Is (t, d, K⁻) bound?

With rounded mass ratios and Coulomb forces alone, (t, d, K⁻) has masses 5.7, 15/4 and 1 and charges 1, 1 and −1. In the 3D continuum (ħ = 1),
H = 5p₁²/57 + 2p₂²/15 + p₃²/2 + 1/r₁₂ − 1/r₁₃ − 1/r₂₃.
E is the bottom of the spectrum at zero total momentum.

Final and intermediate bounds are rounded outwards (lower ones down, upper ones up), with their coefficients rounded in the safe direction. Percentages come from the printed numbers.

1. The threshold. The atom 13 has reduced mass 57/67 and energy −57/134 and the atom 23 has reduced mass 15/19 and energy −15/38, so binding means E < −57/134 ≈ −0.42537.

2. One exponential. Any state's mean energy bounds E from above. Put r₁₂ = x + y, r₁₃ = x + z, r₂₃ = y + z, with volume r₁₂r₁₃r₂₃ dx dy dz. For the weight exp(−αx − βy − γz), let Π = αβγ. In units of 1/Π³, the overlap (the integral of 1) is 2(α + β + γ)(αβ + αγ + βγ) − 4Π, and the integral of 1/r₁₂ is 2α²β² + (α + β + γ)Π. By parts, ψ = e^(−F) has ⟨p²⟩ = ⟨∇²F⟩/2. Between two exponentials with exponents a, b and a′, b′ at a particle, its p² gives (a + b)(a′ + b′) − (ab′ + a′b)(1 − cos θ), with θ the angle there, and the integral of 1 − cos θ₁ is 4α²(β + γ). Take ψ = exp(−r₁₂/2 − 13r₁₃/2).
ψ² has (α, β, γ) = (14, 1, 13), Π = 182 and overlap 2·28·209 − 4·182 = 10976. 1/r₁₂ gives 2·14² + 5096 = 5488, 1/r₁₃ gives 2·182² + 5096 = 71344 and 1/r₂₃ gives 2·13² + 5096 = 5434.
Then p₁² gives (1/2)·5488 + (13/2)·71344 = 466480, p₂² gives (1/2)·5488 = 2744 and p₃² gives (13/2)·71344 = 463736. The kinetic energy is (5/57)·466480 + (2/15)·2744 + (1/2)·463736 = 77848652/285 and the net attraction is −5488 + 71344 + 5434 = 71290.
Multiplying the exponents by λ gives ⟨H⟩ ≤ 24.8865λ² − 6.49508λ. At λ ≈ 0.1305, E ≤ −6.49508²/(4·24.8865) ≤ −0.42378. That is 0.37% above −57/134.

3. Two exponentials. Take ψ = φ + 0.8χ, with φ = exp(−4r₁₃ − 9r₂₃) and χ = exp(−r₁₂ − 9r₁₃ − r₂₃).
φ² has (α, β, γ) = (8, 18, 26), Π = 3744 and overlap 2·52·820 − 4·3744 = 70304. 1/r₁₂ gives 2·144² + 194688 = 236160, 1/r₁₃ gives 2·208² + 194688 = 281216 and 1/r₂₃ gives 2·468² + 194688 = 632736.
Then p₁² gives 4·281216 = 1124864, p₂² gives 9·632736 = 5694624 and p₃² gives 4·281216 + 9·632736 = 6819488. The kinetic energy is (5/57)·1124864 + (2/15)·5694624 + (1/2)·6819488 ≈ 4267699 and the net attraction is −236160 + 281216 + 632736 = 677792.
φχ has (α, β, γ) = (14, 11, 23), Π = 3542 and overlap 2·48·729 − 4·3542 = 55816. 1/r₁₂ gives 2·154² + 170016 = 217448, 1/r₁₃ gives 2·322² + 170016 = 377384 and 1/r₂₃ gives 2·253² + 170016 = 298034. The three 1 − cos θ give 26656, 17908 and 52900.
Then p₁² gives 40·55816 − 4·26656 = 2126016, p₂² gives 18·55816 − 9·17908 = 843516 and p₃² gives 130·55816 − 85·52900 = 2759580. The kinetic energy is (5/57)·2126016 + (2/15)·843516 + (1/2)·2759580 = 159481386/95 and the net attraction is −217448 + 377384 + 298034 = 457970.
χ² has (α, β, γ) = (20, 4, 20), Π = 1600 and overlap 2·44·560 − 4·1600 = 42880. 1/r₁₂ gives 2·80² + 70400 = 83200, 1/r₁₃ gives 2·400² + 70400 = 390400 and 1/r₂₃ gives 2·80² + 70400 = 83200.
Then p₁² gives 83200 + 9·390400 = 3596800, p₂² gives 83200 + 83200 = 166400 and p₃² gives 9·390400 + 83200 = 3596800. The kinetic energy is (5/57)·3596800 + (2/15)·166400 + (1/2)·3596800 = 121757440/57 and the net attraction is −83200 + 390400 + 83200 = 390400.
Relative to φ², the other two have the weights 1.6·(1872/1771)³ ≈ 1.889652 and 0.64·(117/50)³ ≈ 8.200259. The sums are about 527403.9 for the norm, 24956490 for the kinetic energy and 4744577 for the attraction.
Multiplying the exponents by λ gives ⟨H⟩ ≤ 47.3196λ² − 8.99609λ. At λ ≈ 0.09506, E ≤ −8.99609²/(4·47.3196) ≤ −0.42756.

Result: E ≤ −0.42756. The system is bound by at least 0.42756 − 57/134 ≥ 0.00218, or about 0.51% of the atom's binding energy, which step 2's state missed. A large basis gives −0.44441 (uncertified), so the proof finds about 11% of the binding.
Step 3's state has ⟨1/r₁₂⟩ ≤ 0.240, ⟨1/r₁₃⟩ ≈ 0.756 and ⟨1/r₂₃⟩ ≈ 0.339. So it stays below −57/134 while the coefficient of 1/r₁₂ is under 1 + 0.00218/0.240 ≥ 1.0090.